# A lower bound from local energies: 3 electrons in 4 orbitals of HBe···H···SiH₃ with H1 1.29 Å from Be and 2.75 Å from Si

The reacting complex HBe···H···SiH₃, with H1 1.29 Å from Be and 2.75 Å from Si, in a straight line. We keep 3 electrons in 4 atom-centred combinations of ROHF/6-31G* orbitals of the doublet, and freeze the other 20. They are 1 = s(H1), 2 = sp(Be→H1), 3 = sp(Si), 4 = p(Be). Only the Coulomb integrals (pp|qq) and the larger exchange integrals (pq|pq) are kept, and the mean field of the others is included in h. Off-diagonal elements of h that are smaller than 30 millihartree are dropped.

H = Σ h_pq E_pq + ½ Σ (pq|rs) (E_pq E_rs − δ_qr E_ps), where E_pq = a†_p↑ a_q↑ + a†_p↓ a_q↓. It is defined by these rounded integrals, in units of 5 millihartree, with h_pq = h_qp and (pq|rs) = (qp|rs) = (rs|pq). Any others are zero.
h11 = −218, h22 = −140, h33 = −152, h44 = −130, h12 = −70, h13 = −12
(11|11) = 179, (11|22) = 85, (11|33) = 50, (11|44) = 60, (22|22) = 90, (22|33) = 35, (22|44) = 72, (33|33) = 84, (33|44) = 29, (44|44) = 73
(24|24) = 11

Proved bounds are rounded outwards, and the gaps between them come from the printed numbers. Means, estimates and other approximate numbers below are rounded one at a time, so a list of them can miss its exact total in the last digit, and one that shows as zero may just be small. The bounds and gains that are used to compare choices come from unrounded coefficients, so a proof with rounded ones can differ from them. Choices that are combined are tuned again together, so their gains do not simply add.

The aim is to bound the lowest energy E with two up and one down electron from below, using only a guess at the sizes of the ground state's amplitudes.

## A trial state

For an upper bound use a Gutzwiller state ψ. Start from the determinant with these molecular orbitals, given as unnormalized combinations of orbitals 1 to 4:
two electrons in (5, 4, 1, 0)
one up electron in (−2, −3, 20, 0)
Expand it in occupations of the original orbitals, and multiply each term by g_p for every doubly occupied p, with g = (0.8, 0.9, 0.7, 1).
Let z1 be the number of electrons in orbital 1 minus one, m1 its up electrons minus its down electrons, and so on. Summing exactly over the determinants of ψ gives, after rounding,
⟨z⟩ ≈ (0.12, −0.14, 0.01, −1.00)
⟨z²⟩ ≈ (0.43, 0.43, 0.02, 1.00)
The off-diagonal elements of h contribute −138.769 to its energy and the rest of H −320.866, both rounded up, so E ≤ −459.63.

## One square for each pair of determinants

Choose any positive number u_I for each determinant I. If H connects I and J by the element t, take the vector v = u_J |I⟩ ± u_I |J⟩, with the sign of t. The nonnegative operator |t| v v†/(u_I u_J) has that same element, and has |t| u_J/u_I and |t| u_I/u_J on its diagonal. Subtracting one of these for every such pair leaves a diagonal operator, with the values
e_I = H_II − Σ_J |H_IJ| u_J/u_I, summed over J ≠ I.
So E is at least the lowest of these local energies, which is Barta's inequality. The off-diagonal elements of H are the h_pq, for an electron that moves between p and q, and the exchange integrals (pq|pq), for two opposite spins that change places or a pair that moves. Measure the local energies from −361, the lowest H_II, and write a determinant by what each orbital holds.

Taking every u = 1 gives Gershgorin's bound.

The lowest local energies are those of these determinants, and of any with the same sum:
|↓↑↑0⟩: 21 − 2·70 − 2·12 = −143
|↑↓↑0⟩: 21 − 2·70 = −119
|20↑0⟩: 52 − 2·70 − 12 = −100
So E ≥ −361 − 143 = −504. The mean local energy, weighted by u², is about −29.00.
That mean is the energy of u itself when the signs are ignored, so no choice of u can give a bound above it.

## Improving the guess

Raising u for a determinant raises its own local energy and lowers its neighbours'. So u should grow where the local energy is lowest. Take u to be a product of factors g^f, like a Jastrow factor, where each f is a simple function of the occupations. These are the families to try:
- each orbital's charge: z1, z2, z3, z4
- Gutzwiller factors: z1², z2², z3², z4²
- each orbital's spin: m1, m2, m3, m4
- spins across the strong hops: m1 m2
- charges across the strong hops: z1 z2
- both ends of a strong hop charged: z1² z2²
- other pairs of charges: z1 z3, z1 z4, z2 z3, z2 z4
- other coupled spins: m1 m3, m2 m4
A family is promising if it accounts for much of the variation in the local energy. So each round shows the share of its variance, weighted by u², that a least-squares fit gains from the family. But the bound depends only on the lowest local energies, so a family helps only if it tells those determinants from their neighbours. The last column is the lowest local energy with that family added, when all the g are tuned to make it highest (computed, not proved). We take the best by that column, for up to four rounds. After each choice we tune the g with a preference for values near 1, round them, and then adjust them in steps of 0.01 to raise the bound. That preference, as well as the rounding, can leave the bound below the value in the table.

## Round 1

| family | share of the variance | lowest local energy |
| --- | --- | --- |
| each orbital's charge | 32% | −143.0 |
| Gutzwiller factors | 37% | −113.4 |
| each orbital's spin | 17% | −124.7 |
| spins across the strong hops | 31% | −121.3 |
| charges across the strong hops | 12% | −123.9 |
| both ends of a strong hop charged | 1% | −123.9 |
| other pairs of charges | 37% | −126.3 |
| other coupled spins | 3% | −130.5 |

Take Gutzwiller factors. Tuning, rounding and adjusting the g gives
u = 1.12^(z1²) · 0.78^(z2²) · 0.46^(z3²)

The lowest local energies are those of these determinants, and of any with the same sum, where the ratios are shown rounded:
|↑0↓↑⟩: 0 − 70·1.436 − 24·0.515 ≈ −112.88
|↓↑↑0⟩: 21 − 140·0.8736 − 24·0.5152 ≈ −113.67
|20↑0⟩: 52 − 140·1.1446886 − 12·0.4107143 ≈ −113.18
So E ≥ −361 − 113.67 = −474.67. The mean local energy, weighted by u², is about −37.31.

## Round 2

| family | share of the variance | lowest local energy |
| --- | --- | --- |
| each orbital's charge | 26% | −104.6 |
| each orbital's spin | 9% | −108.4 |
| spins across the strong hops | 20% | −108.4 |
| charges across the strong hops | 24% | −109.3 |
| both ends of a strong hop charged | 1% | −108.3 |
| other pairs of charges | 31% | −102.0 |
| other coupled spins | 1% | −110.1 |

Take other pairs of charges. Tuning, rounding and adjusting the g gives
u = 0.82^(z1²) · 1.03^(z2²) · 0.21^(z3²) · 0.88^(z1 z3) · 1.4^(z1 z4) · 1.38^(z2 z3) · 1.54^(z2 z4)

The lowest local energies are those of these determinants, and of any with the same sum, where the ratios are shown rounded:
|↓↑↑0⟩: 21 − 70·0.9291 − 70·0.7678 − 12·0.2740 − 12·0.1398 ≈ −102.75
|↑020⟩: 23 − 70·1.13496 − 12·3.84898 ≈ −102.63
|20↑0⟩: 52 − 140·1.0764 − 12·0.2598 ≈ −101.81
So E ≥ −361 − 102.75 = −463.75. The mean local energy, weighted by u², is about −58.26.

## Round 3

| family | share of the variance | lowest local energy |
| --- | --- | --- |
| each orbital's charge | 5% | −101.1 |
| each orbital's spin | 26% | −99.8 |
| spins across the strong hops | 58% | −100.7 |
| charges across the strong hops | 5% | −101.1 |
| both ends of a strong hop charged | 3% | −101.8 |
| other coupled spins | 5% | −100.7 |

Take each orbital's spin. Tuning, rounding and adjusting the g gives
u = 0.76^(z1²) · 1.12^(z2²) · 0.53^(z3²) · 1.05^(z1 z3) · 1.45^(z1 z4) · 1.48^(z2 z3) · 1.59^(z2 z4) · 0.66^(m1) · 0.67^(m2) · 2.2^(m3) · 1.02^(m4)

The lowest local energies are those of these determinants, and of any with the same sum, where the ratios are shown rounded:
|↑↓↑0⟩: 21 − 70·0.9475 − 70·0.7880 ≈ −100.49
|20↑0⟩: 52 − 70·1.088 − 70·1.055 − 12·0.205 ≈ −100.47
|↑↓0↑⟩: 90 − 70·1.2180 − 12·4.7799 − 70·0.6130 − 11·0.4315 ≈ −100.28
So E ≥ −361 − 100.49 = −461.49. The mean local energy, weighted by u², is about −66.51.

## Round 4

| family | share of the variance | lowest local energy |
| --- | --- | --- |
| each orbital's charge | 8% | −99.0 |
| spins across the strong hops | 7% | −99.7 |
| charges across the strong hops | 8% | −99.0 |
| both ends of a strong hop charged | 6% | −99.7 |
| other coupled spins | 0% | −99.7 |

Take each orbital's charge. Tuning, rounding and adjusting the g gives
u = 0.83^(z1²) · 1.02^(z2²) · 0.54^(z3²) · 1.16^(z1 z3) · 1.44^(z1 z4) · 1.34^(z2 z3) · 1.27^(z2 z4) · 0.67^(m1) · 0.68^(m2) · 2.19^(m3) · 1.35^(z1) · 1.07^(z2) · 1.24^(z3) · 0.56^(z4)

The lowest local energies are those of these determinants, and of any with the same sum, where the ratios are shown rounded:
|↑↓↑0⟩: 21 − 70·0.95610 − 70·0.77218 ≈ −99.98
|↓↑↑0⟩: 21 − 70·0.928 − 70·0.750 − 12·0.156 − 12·0.089 ≈ −99.40
|↑↓0↑⟩: 90 − 70·1.2523 − 12·4.6147 − 70·0.5895 − 11·0.4624 ≈ −99.39
So E ≥ −361 − 99.98 = −460.98. The mean local energy, weighted by u², is about −86.40.

## Where the slack is

The bound is about 1.35 below the upper bound. In ψ the squares account for 0.47 of that, and local energies above the lowest for 0.88. A perfect u would give about −459.88 (computed, not proved), which is the lowest energy if every off-diagonal element of H is made negative. That is E itself, to these digits, so the fermions' signs cost nothing here.

## Result

So −460.98 ≤ E ≤ −459.63 is proved for this Hamiltonian. The window is 1.35 wide (about 6.8 millihartree). Diagonalizing in floating point gives E ≈ −459.88, which isn't part of the proof.

# The same method for 3 electrons in 4 orbitals of HBe···H···SiH₃ with H1 1.40 Å from Be and 1.86 Å from Si

The reacting complex HBe···H···SiH₃, with H1 1.40 Å from Be and 1.86 Å from Si, in a straight line. We keep 3 electrons in 4 atom-centred combinations of ROHF/6-31G* orbitals of the doublet, and freeze the other 20. They are 1 = s(H1), 2 = sp(Be), 3 = sp(Si), 4 = p(Be). Only the Coulomb integrals (pp|qq) and the larger exchange integrals (pq|pq) are kept, and the mean field of the others is included in h. Off-diagonal elements of h that are smaller than 30 millihartree are dropped.

H = Σ h_pq E_pq + ½ Σ (pq|rs) (E_pq E_rs − δ_qr E_ps), where E_pq = a†_p↑ a_q↑ + a†_p↓ a_q↓. It is defined by these rounded integrals, in units of 5 millihartree, with h_pq = h_qp and (pq|rs) = (qp|rs) = (rs|pq). Any others are zero.
h11 = −245, h22 = −158, h33 = −171, h44 = −135, h12 = −62, h13 = −40
(11|11) = 181, (11|22) = 83, (11|33) = 69, (11|44) = 58, (22|22) = 91, (22|33) = 43, (22|44) = 72, (33|33) = 84, (33|44) = 35, (44|44) = 73
(24|24) = 11

The aim is to bound the lowest energy E with two up and one down electron from below, using only a guess at the sizes of the ground state's amplitudes.

## A trial state

For an upper bound use a Gutzwiller state ψ. Start from the determinant with these molecular orbitals, given as unnormalized combinations of orbitals 1 to 4:
two electrons in (20, 15, 14, 0)
one up electron in (−1, −3, 5, 0)
Expand it in occupations of the original orbitals, and multiply each term by g_p for every doubly occupied p, with g = (0.85, 0.8, 0.7, 1).
Summing exactly over the determinants of ψ gives, after rounding,
⟨z⟩ ≈ (0.06, −0.15, 0.09, −1.00)
⟨z²⟩ ≈ (0.42, 0.40, 0.19, 1.00)
The off-diagonal elements of h contribute −143.43 to its energy and the rest of H −355.37, both rounded up, so E ≤ −498.80.

## One square for each pair of determinants

The off-diagonal elements of H are the h_pq, for an electron that moves between p and q, and the exchange integrals (pq|pq), for two opposite spins that change places or a pair that moves. Measure the local energies from −389, the lowest H_II, and write a determinant by what each orbital holds.

Taking every u = 1 gives Gershgorin's bound.

The lowest local energies are those of these determinants, and of any with the same sum:
|↑0↓↑⟩: 0 − 2·40 − 62 = −142
|↓↑↑0⟩: 10 − 2·62 − 2·40 = −194
|200↑⟩: 61 − 2·62 − 2·40 = −143
So E ≥ −389 − 194 = −583. The mean local energy, weighted by u², is about −63.63.

## Improving the guess

Take u to be a product of factors g^f, like a Jastrow factor, where each f is a simple function of the occupations. These are the families to try:
- each orbital's charge: z1, z2, z3, z4
- Gutzwiller factors: z1², z2², z3², z4²
- each orbital's spin: m1, m2, m3, m4
- spins across the strong hops: m1 m2, m1 m3
- charges across the strong hops: z1 z2, z1 z3
- both ends of a strong hop charged: z1² z2², z1² z3²
- other pairs of charges: z1 z4, z2 z3, z2 z4, z3 z4
- other coupled spins: m2 m4
The last column is the lowest local energy with that family added, when all the g are tuned to make it highest (computed, not proved).

## Round 1

| family | share of the variance | lowest local energy |
| --- | --- | --- |
| each orbital's charge | 48% | −194.0 |
| Gutzwiller factors | 26% | −170.1 |
| each orbital's spin | 9% | −162.8 |
| spins across the strong hops | 35% | −158.6 |
| charges across the strong hops | 28% | −175.1 |
| both ends of a strong hop charged | 11% | −175.1 |
| other pairs of charges | 54% | −194.0 |
| other coupled spins | 2% | −194.0 |

Take spins across the strong hops. Tuning, rounding and adjusting the g gives
u = 1.06^(m1 m2) · 0.78^(m1 m3)

The lowest local energies are those of these determinants, and of any with the same sum, where the ratios are shown rounded:
|↓↑↑0⟩: 10 − 204·0.8268 ≈ −158.67
|↑↓↑0⟩: 10 − 124·1.35897 ≈ −158.51
|200↑⟩: 61 − 124·0.9434 − 80·1.2821 ≈ −158.55
So E ≥ −389 − 158.67 = −547.67. The mean local energy, weighted by u², is about −66.33.

## Round 2

| family | share of the variance | lowest local energy |
| --- | --- | --- |
| each orbital's charge | 42% | −137.9 |
| Gutzwiller factors | 7% | −139.2 |
| each orbital's spin | 2% | −151.3 |
| charges across the strong hops | 42% | −126.1 |
| both ends of a strong hop charged | 2% | −132.3 |
| other pairs of charges | 48% | −120.6 |
| other coupled spins | 0% | −158.6 |

Take other pairs of charges. Tuning, rounding and adjusting the g gives
u = 0.82^(m1 m2) · 0.78^(m1 m3) · 1.76^(z1 z4) · 1.6^(z2 z3) · 1.97^(z2 z4) · 1.56^(z3 z4)

The lowest local energies are those of these determinants, and of any with the same sum, where the ratios are shown rounded:
|↓↑↑0⟩: 10 − 62·0.71592 − 62·0.57142 − 40·0.72160 − 40·0.56692 ≈ −121.36
|↑020⟩: 24 − 62·1.4294 − 40·1.4182 ≈ −121.35
|02↑0⟩: 79 − 62·1.7500 − 62·1.0647 − 40·0.5540 − 11·0.3228 ≈ −121.22
So E ≥ −389 − 121.36 = −510.36. The mean local energy, weighted by u², is about −90.16.

## Round 3

| family | share of the variance | lowest local energy |
| --- | --- | --- |
| each orbital's charge | 34% | −120.6 |
| Gutzwiller factors | 47% | −110.3 |
| each orbital's spin | 12% | −113.3 |
| charges across the strong hops | 15% | −116.4 |
| both ends of a strong hop charged | 17% | −116.4 |
| other coupled spins | 6% | −120.6 |

Take Gutzwiller factors. Tuning, rounding and adjusting the g gives
u = 0.51^(m1 m2) · 0.86^(m1 m3) · 1.64^(z1 z4) · 1.48^(z2 z3) · 1.83^(z2 z4) · 1.42^(z3 z4) · 1.12^(z1²) · 1.44^(z2²) · 0.8^(z3²)

The lowest local energies are those of these determinants, and of any with the same sum, where the ratios are shown rounded:
|↑↑↓0⟩: 10 − 40·1.7450 − 40·1.3082 ≈ −112.13
|0↑20⟩: 59 − 40·2.20327 − 62·0.96937 − 40·0.57307 ≈ −112.15
|02↑0⟩: 79 − 62·1.577 − 62·1.167 − 40·0.418 − 11·0.372 ≈ −111.94
So E ≥ −389 − 112.16 = −501.16. The mean local energy, weighted by u², is about −95.61.

## Round 4

| family | share of the variance | lowest local energy |
| --- | --- | --- |
| each orbital's charge | 2% | −110.2 |
| each orbital's spin | 19% | −110.3 |
| charges across the strong hops | 2% | −110.2 |
| both ends of a strong hop charged | 0% | −110.2 |
| other coupled spins | 2% | −110.3 |

None of these beats the previous table's best by more than 2 millihartree, so stop.

## Where the slack is

The bound is about 2.36 below the upper bound. In ψ the squares account for 0.85 of that, and local energies above the lowest for 1.50. Rounding accounts for the remaining 0.01. A perfect u would give about −498.97 (computed, not proved), which is the lowest energy if every off-diagonal element of H is made negative. That is E itself, to these digits, so the fermions' signs cost nothing here.

## Result

So −501.16 ≤ E ≤ −498.80 is proved for this Hamiltonian. The window is 2.36 wide (about 12 millihartree). Diagonalizing in floating point gives E ≈ −498.97, which isn't part of the proof.

# The same method for 3 electrons in 4 orbitals of HBe···H···SiH₃ with H1 2.57 Å from Be and 1.47 Å from Si

The reacting complex HBe···H···SiH₃, with H1 2.57 Å from Be and 1.47 Å from Si, in a straight line. We keep 3 electrons in 4 atom-centred combinations of ROHF/6-31G* orbitals of the doublet, and freeze the other 20. They are 1 = s(H1), 2 = sp(Si→H1), 3 = sp(Be), 4 = p(Be). Only the Coulomb integrals (pp|qq) and the larger exchange integrals (pq|pq) are kept, and the mean field of the others is included in h. Off-diagonal elements of h that are smaller than 30 millihartree are dropped.

H = Σ h_pq E_pq + ½ Σ (pq|rs) (E_pq E_rs − δ_qr E_ps), where E_pq = a†_p↑ a_q↑ + a†_p↓ a_q↓. It is defined by these rounded integrals, in units of 5 millihartree, with h_pq = h_qp and (pq|rs) = (qp|rs) = (rs|pq). Any others are zero.
h11 = −234, h22 = −163, h33 = −148, h44 = −107, h12 = −58, h13 = −15
(11|11) = 162, (11|22) = 79, (11|33) = 52, (11|44) = 38, (22|22) = 93, (22|33) = 34, (22|44) = 28, (33|33) = 85, (33|44) = 68, (44|44) = 73
(34|34) = 10

The aim is to bound the lowest energy E with two up and one down electron from below, using only a guess at the sizes of the ground state's amplitudes.

## A trial state

For an upper bound use a Gutzwiller state ψ. Start from the determinant with these molecular orbitals, given as unnormalized combinations of orbitals 1 to 4:
two electrons in (20, 18, 5, 0)
one up electron in (−1, −4, 20, 0)
Expand it in occupations of the original orbitals, and multiply each term by g_p for every doubly occupied p, with g = (0.85, 0.8, 0.6, 1).
Summing exactly over the determinants of ψ gives, after rounding,
⟨z⟩ ≈ (0.09, −0.09, 0.00, −1.00)
⟨z²⟩ ≈ (0.41, 0.41, 0.02, 1.00)
The off-diagonal elements of h contribute −116.72 to its energy and the rest of H −360.75, both rounded up, so E ≤ −477.47.

## One square for each pair of determinants

The off-diagonal elements of H are the h_pq, for an electron that moves between p and q, and the exchange integrals (pq|pq), for two opposite spins that change places or a pair that moves. Measure the local energies from −380, the lowest H_II, and write a determinant by what each orbital holds.

Taking every u = 1 gives Gershgorin's bound.

The lowest local energies are those of these determinants, and of any with the same sum:
|↓↑↑0⟩: 0 − 2·58 − 2·15 = −146
|↑↓↑0⟩: 0 − 2·58 = −116
|↑↓0↑⟩: 21 − 2·58 − 15 = −110
So E ≥ −380 − 146 = −526. The mean local energy, weighted by u², is about −22.96.

## Improving the guess

Take u to be a product of factors g^f, like a Jastrow factor, where each f is a simple function of the occupations. These are the families to try:
- each orbital's charge: z1, z2, z3, z4
- Gutzwiller factors: z1², z2², z3², z4²
- each orbital's spin: m1, m2, m3, m4
- spins across the strong hops: m1 m2
- charges across the strong hops: z1 z2
- both ends of a strong hop charged: z1² z2²
- other pairs of charges: z1 z3, z1 z4, z2 z3, z3 z4
- other coupled spins: m1 m3, m3 m4
The last column is the lowest local energy with that family added, when all the g are tuned to make it highest (computed, not proved).

## Round 1

| family | share of the variance | lowest local energy |
| --- | --- | --- |
| each orbital's charge | 50% | −146.0 |
| Gutzwiller factors | 22% | −126.1 |
| each orbital's spin | 2% | −127.1 |
| spins across the strong hops | 19% | −123.8 |
| charges across the strong hops | 41% | −128.7 |
| both ends of a strong hop charged | 6% | −128.7 |
| other pairs of charges | 24% | −126.8 |
| other coupled spins | 1% | −130.1 |

Take spins across the strong hops. Tuning, rounding and adjusting the g gives
u = 0.85^(m1 m2)

The lowest local energies are those of these determinants, and of any with the same sum, where the ratios are shown rounded:
|↓↑↑0⟩: 0 − 146·0.85 ≈ −124.10
|20↑0⟩: 30 − 116·1.1765 − 15·1.0000 ≈ −121.47
|200↑⟩: 43 − 116·1.1765 − 30·1.0000 ≈ −123.47
So E ≥ −380 − 124.1 = −504.1. The mean local energy, weighted by u², is about −28.51.

## Round 2

| family | share of the variance | lowest local energy |
| --- | --- | --- |
| each orbital's charge | 44% | −115.4 |
| Gutzwiller factors | 8% | −113.6 |
| each orbital's spin | 0% | −116.2 |
| charges across the strong hops | 53% | −108.7 |
| both ends of a strong hop charged | 1% | −109.0 |
| other pairs of charges | 21% | −105.3 |
| other coupled spins | 3% | −118.3 |

Take other pairs of charges. Tuning, rounding and adjusting the g gives
u = 0.8^(m1 m2) · 1.96^(z1 z3) · 0.88^(z1 z4) · 2.31^(z2 z3) · 0.79^(z3 z4)

The lowest local energies are those of these determinants, and of any with the same sum, where the ratios are shown rounded:
|↓↑↑0⟩: 0 − 58·0.9091 − 58·0.7040 − 15·0.4547 − 15·0.3664 ≈ −105.88
|↑020⟩: 39 − 58·1.037 − 10·5.336 − 15·2.074 ≈ −105.62
|200↑⟩: 43 − 116·1.0606 − 30·0.8485 ≈ −105.48
So E ≥ −380 − 105.88 = −485.88. The mean local energy, weighted by u², is about −5.96.

## Round 3

| family | share of the variance | lowest local energy |
| --- | --- | --- |
| each orbital's charge | 32% | −100.7 |
| Gutzwiller factors | 2% | −99.6 |
| each orbital's spin | 1% | −100.4 |
| charges across the strong hops | 28% | −99.5 |
| both ends of a strong hop charged | 1% | −99.5 |
| other coupled spins | 1% | −101.9 |

Take charges across the strong hops. Tuning, rounding and adjusting the g gives
u = 0.24^(m1 m2) · 1.4^(z1 z3) · 0.88^(z1 z4) · 1.5^(z2 z3) · 0.73^(z3 z4) · 0.3^(z1 z2)

The lowest local energies are those of these determinants, and of any with the same sum, where the ratios are shown rounded:
|20↑0⟩: 30 − 116·1.100 − 15·0.241 ≈ −101.22
|↑020⟩: 39 − 15·4.1477 − 58·0.9429 − 10·2.2500 ≈ −100.40
|200↑⟩: 43 − 116·1.16667 − 30·0.28000 ≈ −100.73
So E ≥ −380 − 101.22 = −481.22. The mean local energy, weighted by u², is about −76.84.

## Round 4

| family | share of the variance | lowest local energy |
| --- | --- | --- |
| each orbital's charge | 10% | −98.7 |
| Gutzwiller factors | 10% | −98.7 |
| each orbital's spin | 4% | −98.1 |
| both ends of a strong hop charged | 1% | −99.5 |
| other coupled spins | 1% | −98.0 |

Take other coupled spins. Tuning, rounding and adjusting the g gives
u = 0.27^(m1 m2) · 1.48^(z1 z3) · 0.88^(z1 z4) · 1.59^(z2 z3) · 0.7^(z3 z4) · 0.33^(z1 z2) · 0.97^(m1 m3)

The lowest local energies are those of these determinants, and of any with the same sum, where the ratios are shown rounded:
|↑↓↑0⟩: 0 − 58·0.958507 − 58·0.742268 ≈ −98.64
|20↑0⟩: 30 − 58·1.1088 − 58·1.0433 − 15·0.2609 ≈ −98.74
|↑020⟩: 39 − 15·3.8326 − 58·0.9454 − 10·2.5281 ≈ −98.60
So E ≥ −380 − 98.74 = −478.74. The mean local energy, weighted by u², is about −72.41.

## Where the slack is

The bound is about 1.27 below the upper bound. In ψ the squares account for 0.62 of that, and local energies above the lowest for 0.64. Rounding accounts for the remaining 0.01. A perfect u would give about −477.51 (computed, not proved), which is the lowest energy if every off-diagonal element of H is made negative. That is E itself, to these digits, so the fermions' signs cost nothing here.

## Result

So −478.74 ≤ E ≤ −477.47 is proved for this Hamiltonian. The window is 1.27 wide (about 6.4 millihartree). Diagonalizing in floating point gives E ≈ −477.51, which isn't part of the proof.